Bound states of a network with 13 attractive vertices and two leads

The wires are AB, AC, BE, DG, EH, GI, MN of length 1; AD, CF, FN, HJ, HK, JL, KM of length 2. Half-infinite leads start at I and K. A continuous ψ has the energy ∫ψ′² + Σαψ(vertex)², with α = −1 at A, B, C, D, E, F, G, I, J, K, L, M and N; α = 0 at H. Count the levels λ = −κ² below the continuum, and bound them.

Bounds on λ and κ are rounded outwards (lower ones down, upper ones up), and for the supersolution κ coth κℓ is rounded down and κ/sinh κℓ up. Percentages and factors come from the printed bounds, and are rounded up.

For given vertex values, named after the vertices, the least energy is approached with ψ linear on the wires and nearly constant on the leads:

3A²/2 + B² + C²/2 + D²/2 + E² + G² + 2H² − L²/2 + M²/2 + N²/2 − 2AB − 2AC − AD − 2BE − CF − 2DG − 2EH − FN − 2GI − HJ − HK − JL − KM − 2MN
= −(1/2)(L + J)² + (1/2)(J − H)² + (B − A − E)² + (1/2)(C − 2A − F)² + (1/2)(D − A − 2G)² − (1/2)(F + 2A + N)² − (G + A + I)² + (I + A)² + (3/2)(H − 2E/3 − K/3)² − (2/3)(E + 3A/2 + K/2)² + (3/2)(A + K/3 + 2N/3)² − (1/6)(K + 3M + 2N)² + 2M² + N².

With five negative squares, there are exactly five negative levels.

Cutting every wire at its midpoint lowers all levels, and forcing ψ = 0 at a vertex's neighbours raises the lowest. Either way, each attractive vertex is left at the centre of a star, whose κ solves one equation.

vertex | cut star | pinned star
A | κ[2 tanh(κ/2) + tanh(κ)] = 1, κ ≤ 0.745 | unbound: Σ1/ℓ = 5/2 ≥ 1
B, E, G | κ[2 tanh(κ/2)] = 1, κ ≤ 1.044 | unbound: Σ1/ℓ = 2 ≥ 1
C, D, M, N | κ[tanh(κ/2) + tanh(κ)] = 1, κ ≤ 0.888 | unbound: Σ1/ℓ = 3/2 ≥ 1
F, J | κ[2 tanh(κ)] = 1, κ ≤ 0.772 | unbound: Σ1/ℓ = 1 ≥ 1
I | κ[1 + tanh(κ/2)] = 1, κ ≤ 0.739 | unbound: Σ1/ℓ = 1 ≥ 1
K | κ[1 + 2 tanh(κ)] = 1, κ ≤ 0.514 | unbound: Σ1/ℓ = 1 ≥ 1
L | κ[tanh(κ)] = 1, κ ≤ 1.2 | κ[coth(2κ)] = 1, κ ≥ 0.957

So −1.44 ≤ λ₁ ≤ −0.915.

For given vertex values, the least energy plus κ²∫ψ² is a quadratic form. Its matrix Q has the diagonal α + κ×(leads) + Σκ coth κℓ and the off-diagonals −κ/sinh κℓ. At κ = 1.04, (κ coth κℓ, κ/sinh κℓ) is (1.336, 0.841) for ℓ = 1; (1.072, 0.264) for ℓ = 2. Rounded down and applied to (2, 3, 2, 3, 3, 1, 3, 2, 2, 6, 1, 22, 1, 1), Q gives

A: 2.744×2 − 0.841×(3 + 2) − 0.264×3 = 0.491
B: 1.672×3 − 0.841×(2 + 3) = 0.811
C: 1.408×2 − 0.841×2 − 0.264×1 = 0.87
D: 1.408×3 − 0.264×2 − 0.841×3 = 1.173
E: 1.672×3 − 0.841×(3 + 2) = 0.811
F: 1.144×1 − 0.264×(2 + 1) = 0.352
G: 1.672×3 − 0.841×(3 + 2) = 0.811
H: 3.480×2 − 0.841×3 − 0.264×(6 + 1) = 2.589
I: 1.376×2 − 0.841×3 = 0.229
J: 1.144×6 − 0.264×(2 + 22) = 0.528
K: 2.184×1 − 0.264×(2 + 1) = 1.392
L: 0.072×22 − 0.264×6 = 0
M: 1.408×1 − 0.264×1 − 0.841×1 = 0.303
N: 1.408×1 − 0.264×1 − 0.841×1 = 0.303

Such a positive vector with no negative row (a supersolution) makes Q positive semidefinite, so λ₁ ≥ −1.0816. In general Q has one negative pivot for each level below −κ². Take the pivots from A to N.

At κ = 1.031 they are 2.73, 1.40, 1.09, 1.36, 1.13, 1.06, 1.14, 2.83, 0.739, 1.10, 2.14, 0.00056, 1.36, 0.808, and at 1.03 the negative one is L's −0.00059, so −1.0630 ≤ λ₁ ≤ −1.0609.
At κ = 0.868 they are 2.40, 1.15, 0.745, 1.08, 0.698, 0.691, 0.728, 1.90, 0.013, 0.716, 1.56, −0.218, 1.10, 0.074, and at 0.867 the negative ones are L's −0.26 and N's −0.39, so −0.7535 ≤ λ₂ ≤ −0.7516.
At κ = 0.796 they are 2.27, 1.05, 0.587, 0.945, 0.421, 0.428, 0.361, −0.518, 3.47, 0.650, 1.44, −0.312, 0.988, 0.0038, and at 0.795 the negative ones are H's −0.67, L's −0.31 and N's −0.0030, so −0.6337 ≤ λ₃ ≤ −0.6320.
At κ = 0.732 they are 2.16, 0.957, 0.441, 0.801, 0.022, −5.92, 1.04, 3.11, −0.323, 0.642, 1.37, −0.385, 0.894, 0.0051, and at 0.731 the negative ones are F's −10, I's −0.34, L's −0.39 and N's −0.0044, so −0.5359 ≤ λ₄ ≤ −0.5343.
At κ = 0.487 they are 1.80, 0.643, −0.194, 1.41, 1.58, 0.184, −0.083, 0.469, 6.95, −0.365, 1.33, −0.305, 0.796, 0.113, and at 0.486 the negative ones are C's −0.20, G's −0.086, J's −0.43, L's −0.33 and N's −0.041, so −0.23717 ≤ λ₅ ≤ −0.23619.

Against those upper bounds, κ² of the deepest cut stars overstates the binding energies by at most 36%, 46%, 73%, a factor of 2.1 and a factor of 3.4, and the supersolution, with κ set just above the numerical ground state's, overstates the first by at most 2.0%.

With R the inverse of the zero-energy form's matrix, changing one α by −1/Rᵥᵥ makes that form singular, and a level passes through zero.

vertex | α | Rᵥᵥ | the count becomes
A | −1 | 1/2 | 6 for α < −3
B | −1 | 1/2 | 6 for α < −3
C | −1 | 1 | 6 for α < −2
D | −1 | 5/2 | 6 for α < −7/5
E | −1 | 1 | 6 for α < −2
F | −1 | 1 | 6 for α < −2
G | −1 | 0 | 5 for every α
H | 0 | 1/2 | 6 for α < −2
I | −1 | 3/2 | 6 for α < −5/3
J | −1 | 5/2 | 6 for α < −7/5
K | −1 | 5/2 | 6 for α < −7/5
L | −1 | 1/2 | 6 for α < −3
M | −1 | 1/2 | 6 for α < −3
N | −1 | 1 | 6 for α < −2